How small can Cm¹²⁺ be?

The curium ion Cm¹²⁺ has 84 electrons and a fixed nucleus, with H = Σᵢ(−½∇ᵢ² − 96/rᵢ) + W (continuum, nonrelativistic, atomic units), where W sums 1/rᵢⱼ over 3486 pairs. What do bounds on energies prove about ⟨Σrᵢ⟩, ⟨Σrᵢ²⟩ and ⟨Σ1/rᵢ²⟩ in an exact ground state, of energy E?

Bounds are rounded outwards (lower ones down, upper ones up), as are the two percentages that pin ⟨Σ1/rᵢ²⟩. The gap and percentages come from the printed numbers.

The Hartree–Fock determinant [Xe] 4f¹⁴ 5d¹⁰ 5f⁴ 6s² ⁵I gives E ≤ −28355. So for an observable A and any number t, a lower bound L on H + tA gives, in the ground state, t⟨A⟩ ≥ L − E ≥ L + 28355. Smearing the 84 electrons to Gaussians of width s lowers their repulsion, and their difference from a screening charge (charges q shaped like exp(−r²/a²)) has a positive Coulomb energy. Dropping that square gives Onsager's inequality W ≥ Σᵢu(rᵢ) − D, with u(r) = maxₛ[Σq erf(r/√(a² + s²))/r − 1/(√(2π)s)] and D = ΣΣqq′/√(π(a² + a′²)). That leaves independent electrons, whose lowest levels we add up. At t = 0, (q, a) = (3.4, 0.021), (14, 0.075), (34.9, 0.23), (31, 0.63) gives D ≤ 10312.53 (the unrounded sum of self-energies near 220, 1043, 2113, 609 and cross terms near 690, 580, 189, 2279, 772, 1820). At a few radii, with one term for each Gaussian and the smeared electron's self-energy last, adding the terms as rounded:

r | best s | u(r) | screened charge 96 − ru
0.01 | 0.011 | 153 + 207 + 171 + 56 − 36 = 551 | 90.5
0.03 | 0.016 | 101 + 196 + 170 + 55 − 25 = 497 | 81.1
0.1 | 0.035 | 34.0 + 127.7 + 159.4 + 55.0 − 11.4 = 364.7 | 59.5
0.3 | 0.082 | 11.3 + 46.7 + 106.8 + 51.2 − 4.9 = 211.1 | 32.7
1 | 0.31 | 3.40 + 14.00 + 34.89 + 29.64 − 1.29 = 80.64 | 15.4
3 | 1.2 | 1.13 + 4.66 + 11.63 + 10.32 − 0.33 = 27.41 | 13.8

Lower bounds on the filled levels of −½∇² − 96/r + u are 1s² −4073.07, 2s² −724.57, 2p⁶ −704.22, 3s² −193.24, 3p⁶ −182.79, 3d¹⁰ −162.72, 4s² −56.41, 4p⁶ −51.40, 4d¹⁰ −41.89, 4f¹⁴ −28.68, 5s² −18.54, 5p⁶ −16.48, 5d¹⁰ −12.76, 6s² −8.24, 5f⁴ −8.21, so E ≥ −18485.54 − 10312.53 ≥ −28799. That gap, 444 or 1.6% of the upper bound's size, gets divided by t, so t can't be small, while a large t distorts the atom.

The virial theorem puts the kinetic energy at T ≤ 28799. Hardy's inequality gives ⟨Σ1/rᵢ²⟩ ≤ 8T ≤ 230392. Filling oscillator shells, 2 × 1.5 + 6 × 2.5 + 12 × 3.5 + 20 × 4.5 + 30 × 5.5 + 14 × 6.5 = 406, gives ⟨Σrᵢ²⟩ ≥ 406²/2T ≥ 2.8. Filling hydrogenic ones gives ⟨Σ1/rᵢ⟩ ≤ 2√((2/2 + 8/8 + 18/18 + 32/32 + 24/50)T) ≤ 719, so ⟨Σrᵢ⟩ ≥ 84²/719 ≥ 9.8. Adding tA to the one-electron potential, and refitting the screening, gives, around the best t:

A | t | L | ⟨A⟩
Σ1/rᵢ² | −0.015 | −29589 | ≤ 82267
Σ1/rᵢ² | −0.03 | −30501 | ≤ 71534
Σ1/rᵢ² | −0.07 | −33938 | ≤ 79758
Σ1/rᵢ² | 0.03 | −27480 | ≥ 29166
Σ1/rᵢ² | 0.07 | −26089 | ≥ 32371
Σ1/rᵢ² | 0.15 | −24034 | ≥ 28806
Σrᵢ | 70 | −26837 | ≥ 21.6
Σrᵢ | 150 | −24880 | ≥ 23.1
Σrᵢ | 300 | −21582 | ≥ 22.5
Σrᵢ² | 100 | −27496 | ≥ 8.5
Σrᵢ² | 200 | −26542 | ≥ 9.0
Σrᵢ² | 500 | −24411 | ≥ 7.8

With the term 200r², (q, a) = (2.5, 0.018), (10.3, 0.059), (21.9, 0.16), (49.1, 0.34) gives D ≤ 12517.23 and, per electron, the lower bounds 1s² −4027.12, 2s² −681.27, 2p⁶ −660.46, 3s² −151.61, 3p⁶ −141.15, 3d¹⁰ −121.05, 4s² −8.70, 4p⁶ −3.84, 4d¹⁰ 5.15, 4f¹⁴ 16.72, 5s² 55.71, 5p⁶ 58.06, 5d¹⁰ 61.96, 5g⁶ 65.22, so H + tA ≥ −14024.32 − 12517.23 ≥ −26542. Hence ⟨Σrᵢ²⟩ ≥ (−26542 + 28355)/200 ≥ 9.0. Compared with t = 0, this filling has 6 more in 5g, with 4 fewer in 5f and 2 fewer in 6s.

With the term 150r, (q, a) = (2.4, 0.018), (9.7, 0.057), (27.4, 0.16), (44.3, 0.37) gives D ≤ 12456.87 and, per electron, the lower bounds 1s² −4023.83, 2s² −670.98, 2p⁶ −651.36, 3s² −133.60, 3p⁶ −123.73, 3d¹⁰ −104.95, 4s² 14.64, 4p⁶ 19.33, 4d¹⁰ 28.01, 4f¹⁴ 39.30, 5s² 75.69, 5p⁶ 78.02, 5d¹⁰ 82.07, 5f⁶ 86.46, so H + tA ≥ −12422.34 − 12456.87 ≥ −24880. Hence ⟨Σrᵢ⟩ ≥ (−24880 + 28355)/150 ≥ 23.1.

The term −0.03/r² lowers the effective l of s states to √(¼ − 0.06) − ½ = −0.064. Then (q, a) = (3.3, 0.019), (13.5, 0.072), (34.7, 0.22), (32.2, 0.63) gives D ≤ 10475.37 and, per electron, the lower bounds 1s² −4708.48, 2s² −789.94, 2p⁶ −719.96, 3s² −207.22, 3p⁶ −185.21, 3d¹⁰ −162.86, 4s² −60.11, 4p⁶ −51.91, 4d¹⁰ −41.76, 4f¹⁴ −28.21, 5s² −19.36, 5p⁶ −16.39, 5d¹⁰ −12.50, 6s² −8.28, 5f⁴ −7.89, so H + tA ≥ −20025.30 − 10475.37 ≥ −30501. Hence ⟨Σ1/rᵢ²⟩ ≤ (−30501 + 28355)/(−0.03) ≤ 71534.

For comparison, per electron in the determinant's (not canonical) orbitals:

subshell | ⟨1/r²⟩ | ⟨r⟩ | ⟨r²⟩
1s | 18254 | 0.0157 | 0.000331
2s | 2078 | 0.0657 | 0.00506
2p | 695 | 0.0554 | 0.00371
3s | 491 | 0.163 | 0.0303
3p | 165 | 0.154 | 0.0275
3d | 96.8 | 0.134 | 0.0208
4s | 136 | 0.345 | 0.134
4p | 45.6 | 0.343 | 0.133
4d | 25.8 | 0.338 | 0.131
4f | 16.1 | 0.321 | 0.120
5s | 36.9 | 0.697 | 0.541
5p | 12.0 | 0.724 | 0.586
5d | 6.22 | 0.785 | 0.693
5f | 3.01 | 0.941 | 1.01
6s | 9.78 | 1.38 | 2.09
sum over all 84 | 49043 | 33.8 | 24.3

So ⟨Σ1/rᵢ²⟩, of which 1s supplies 74%, is pinned between 66% and 146% of the determinant's value. The bound on ⟨Σrᵢ⟩ reaches 68% (from T alone, 29%), and that on ⟨Σrᵢ²⟩, of which 5d supplies 29%, reaches 37% (from T alone, 12%). Neither gets an upper bound, since for t < 0 the energy is unbounded below.